Flux 0 or π in the Hubbard model on a chain with triangles and four sites per cell

Spin-½ electrons move on an infinite one-dimensional lattice with sites A, B, C and D in each cell. Each cell's bonds, with the far end's cell offset in brackets, are of five types:
  α: A–D
  β: B–C
  γ: B–D
  δ: C–D
  ζ: C–D(1)
Coordination numbers are 1 for A, 2 for B, 3 for C, and 4 for D.

  H = −Σ_bonds t T_ij + Σ_sites U d_i,

with T_ij = Σ_σ (c†_iσ c_jσ + h.c.), n_i = n_i↑ + n_i↓ and d_i = n_i↑ n_i↓. Here t = 1 and U = 6. In a second model t has the opposite sign on B–C, in every cell. Which has the lower ground-state energy per site e, at n = 1/4, 1/2, 1, 5/4 and 3/2 electrons per site?

Bounds are rounded outwards (lower ones down, upper ones up). Gaps come from the printed numbers.

Only the product of signs around a ring matters. The mean diagonal element of the k-th power of the matrix −t_ij sums closed walks of k steps. For k = 2 to 5 it is 2.5, −1.5, 12.5 and −15 in the first model, and 2.5, 1.5, 12.5 and 15 in the second, so rings of three sites tell them apart.

Lower bounds come from Anderson's argument. In a symmetry-averaged state equivalent terms have equal means, so one cell of H − μ Σ n_i has the same mean as any cluster operator h with the same total coefficient for each type of term. That mean is at least the lowest level of h over all particle numbers, or the sum of these if several clusters share h. In the second model the symmetries may change signs of c, so within a type a hopping on a reversed bond counts with a minus sign. The coefficients are optimized on the sites A0 B0 C0 D0 (I) and B0 C0 D0 D1 (II), and then on B0 C0 D0 A1 B1 C1 D1, there with T_ij and S_i·S_j allowed on further pairs (S_i the spin at i), in 2 s a point. Sites are named by position, so B1 is site B of cell 1. Upper bounds are from matrix-product states of bond dimension up to 56. The gap between the two is given relative to the energy that the upper bound gains over uncorrelated sites, filled at random so as to minimize just the on-site terms.

For the first model at n = 1, with sites numbered from 1 as listed, the coefficients on four sites, at μ = 2.87, round to
  h on I = −T_14 − 0.27 T_23 − 0.8 T_24 − 0.47 T_34 + 6 d_1 + 3.61 d_2 − 0.02 d_3 + 3.94 d_4 − 2.87 n_1 − 1.79 n_2 − 0.05 n_3 − 2.08 n_4.
  h on II = −0.73 T_12 − 0.2 T_13 − 0.53 T_23 − T_24 + 2.39 d_1 + 6.02 d_2 − 0.03 d_3 + 2.09 d_4 − 1.08 n_1 − 2.82 n_2 − 0.04 n_3 − 0.75 n_4.
With 0, 1, 2, … electrons the lowest levels are about 0.00, −3.71, −6.46, −7.919, −7.922, −7.921, −6.49, −3.82, −0.05 on I; 0.00, −3.50, −5.24, −5.897, −5.897, −5.893, −4.81, −2.77, 1.09 on II. The proved minima give e ≥ [−7.9225 − 5.8969 + 2.87 × 4]/4 ≥ −0.5849. A separate certificate, not shown, has less rounded coefficients, and its own minima over all particle numbers give −0.5845.

For the second, the coefficients on four sites, at μ = 3.13, round to
  h on I = −T_14 + 0.27 T_23 − 0.8 T_24 − 0.47 T_34 + 6 d_1 + 3.61 d_2 − 0.02 d_3 + 3.94 d_4 − 3.13 n_1 − 1.83 n_2 + 0.07 n_3 − 1.85 n_4.
  h on II = 0.73 T_12 − 0.2 T_13 − 0.53 T_23 − T_24 + 2.39 d_1 + 6.02 d_2 − 0.03 d_3 + 2.09 d_4 − 1.3 n_1 − 3.2 n_2 + 0.07 n_3 − 1.35 n_4.
The levels are about 0.00, −3.77, −6.43, −7.871, −7.873, −7.869, −6.41, −3.66, 0.05 on I; 0.00, −3.86, −5.90, −6.983, −6.986, −6.987, −6.33, −4.59, −1.09 on II. The proved minima give e ≥ [−7.8731 − 6.9870 + 3.13 × 4]/4 ≥ −0.5851. A separate certificate with less rounded coefficients gives −0.5846.

The table's other lower bounds, including all those on 7 sites, come from separate certificates that are not shown. Unless stated otherwise, what follows uses the better lower bound in each row.
n | model | lower bound, 4 sites | lower bound, 7 sites | upper bound | uncorrelated sites | gap
1/4 | first | −0.6723 | −0.6574 | −0.6189 | 0 | 6.2%
1/4 | second | −0.5189 | −0.4973 | −0.4824 | 0 | 3.1%
1/2 | first | −1.0629 | −0.9330 | −0.9122 | 0 | 2.3%
1/2 | second | −0.8125 | −0.7651 | −0.7494 | 0 | 2.1%
1 | first | −0.5845 | −0.4522 | −0.4436 | 0 | 1.9%
1 | second | −0.5846 | −0.4522 | −0.4436 | 0 | 1.9%
5/4 | first | 0.5608 | 0.7275 | 0.7521 | 1.5000 | 3.3%
5/4 | second | 0.5090 | 0.6107 | 0.6353 | 1.5000 | 2.8%
3/2 | first | 2.1875 | 2.2350 | 2.2506 | 3.0000 | 2.1%
3/2 | second | 1.9371 | 2.0670 | 2.0878 | 3.0000 | 2.3%

The second energy minus the first lies, at
  n = 1/4: between −0.4973 + 0.6189 = 0.1216 and −0.4824 + 0.6574 = 0.175, so the first model is lower.
  n = 1/2: between −0.7651 + 0.9122 = 0.1471 and −0.7494 + 0.9330 = 0.1836, so the first model is lower.
  n = 1: between −0.4522 + 0.4436 = −0.0086 and −0.4436 + 0.4522 = 0.0086, so these bounds do not decide. The energies are in fact equal: up to signs of c the second model reverses every t, and so does particle–hole conjugation.
  n = 5/4: between 0.6107 − 0.7521 = −0.1414 and 0.6353 − 0.7275 = −0.0922, so the second model is lower.
  n = 3/2: between 2.0670 − 2.2506 = −0.1836 and 2.0878 − 2.2350 = −0.1472, so the second model is lower.
The 4-site bounds already decide n = 1/4, 1/2 and 3/2. By continuity the two energies cross between n = 1/2 and 5/4.